Gap of an XYZ ferromagnet at its factorizing field on the pyrochlore lattice

Spins ½ sit on the pyrochlore lattice (each site has 6 neighbours). H sums a term h over the bonds: P + (2/3)Q, where P projects on |↑↑⟩ − 2|↓↓⟩ and Q on the singlet. Bound the least nonzero level Δ in the limit of large tori.

All bounds are rounded outwards (lower ones down, upper ones up). The percentage width comes from the printed bounds.

In Pauli matrices, h = 5/12 − (11/30)XX′ + (1/30)YY′ + (1/12)ZZ′ − (3/20)(Z + Z′). The two uniform products of |↑⟩ ± (√2/2)|↓⟩ have zero energy, and overlap by 1/3 per site.

Upper bounds. Call one ground state's spin 0 and the orthogonal spin 1. Then h gives 01 the energy 11/15 and 11 the energy 1/5, with amplitude 1/15 for 01 ↔ 10 and −√2/5 for 01 ↔ 11. Waves of a few flips become orthogonal to both ground states on large tori. One flip spread evenly over all sites costs 6 × 4/5 = 24/5. The normalized uniform waves of one flip and two on bonds have the matrix [[24/5,−2√6/5], [−2√6/5,39/5]], whose lowest level gives Δ ≤ 4.51. The best one-flip Bloch wave found gives Δ ≤ 4.27. Bloch waves of all configurations within 1, 2 moves of one flip (16, 96 per cell, 0.03 s) give 4.18, 4.17, and 96.8% of the best one's weight is on single flips. Allowing up to 4 moves gains nothing in the first 3 digits.

Lower bounds come from H² ≥ γH. In H², products of disjoint bonds are ≥ 0, and adjacent ones obey {h,h′} ≥ −c(h + h′), with c set by the worse parity sector of three spins:
on ↓↑↑, ↑↓↑, ↑↑↓, ↓↓↓: h + h′ = [[8,−5,0,−6], [−5,10,−5,0], [0,−5,8,−6], [−6,0,−6,24]]/15, {h,h′} = [[30,−40,61,−102], [−40,50,−40,60], [61,−40,30,−102], [−102,60,−102,288]]/225, c = 31/120
Also (2/3)h ≤ h² ≤ h. So each bond is left with γ = 2/3 − 10 × 31/120 ≈ −1.9, which proves nothing.

Knabe's argument squares the star of bonds at each site, which counts each adjacent pair once and each h² twice. The star of 6 has gap ≥ 0.692. Then each bond is left with γ = 0.692 + 0.692 − 1, and Δ ≥ 0.384.
The triangles of bonds have gap 6/5. Square each instead, correct the count of h², and pay c for the adjacent pairs left over. Then each bond is left with γ = 2 × 6/5 − 1 − 6 × 31/120 ≈ −0.15, which proves nothing.

A semidefinite program instead splits H² − γH, sharing out its nearby products and each P and Q among clusters so that every cluster's operator is ≥ 0:
clusters added | shapes so far | unknown weights | Δ ≥ | seconds
three connected sites | 2 | 4 | 0.158 | 0.02
a site with its neighbours and all their mutual bonds | 3 | 15 | 1.38 | 0.2
loops of 3 and 6 sites | 4 | 20 | 1.55 | 0.2
all connected sets of 4 | 8 | 46 | 1.55 | 0.3
all connected sets of 5 | 18 | 164 | 2.15 | 0.7
two loops with a common bond, up to 7 sites | 19 | 190 | 3.11 | 0.8
Without the products of disjoint bonds, the last row would give 1.27.

So 3.11 ≤ Δ ≤ 4.17, a width of 25% of the upper bound.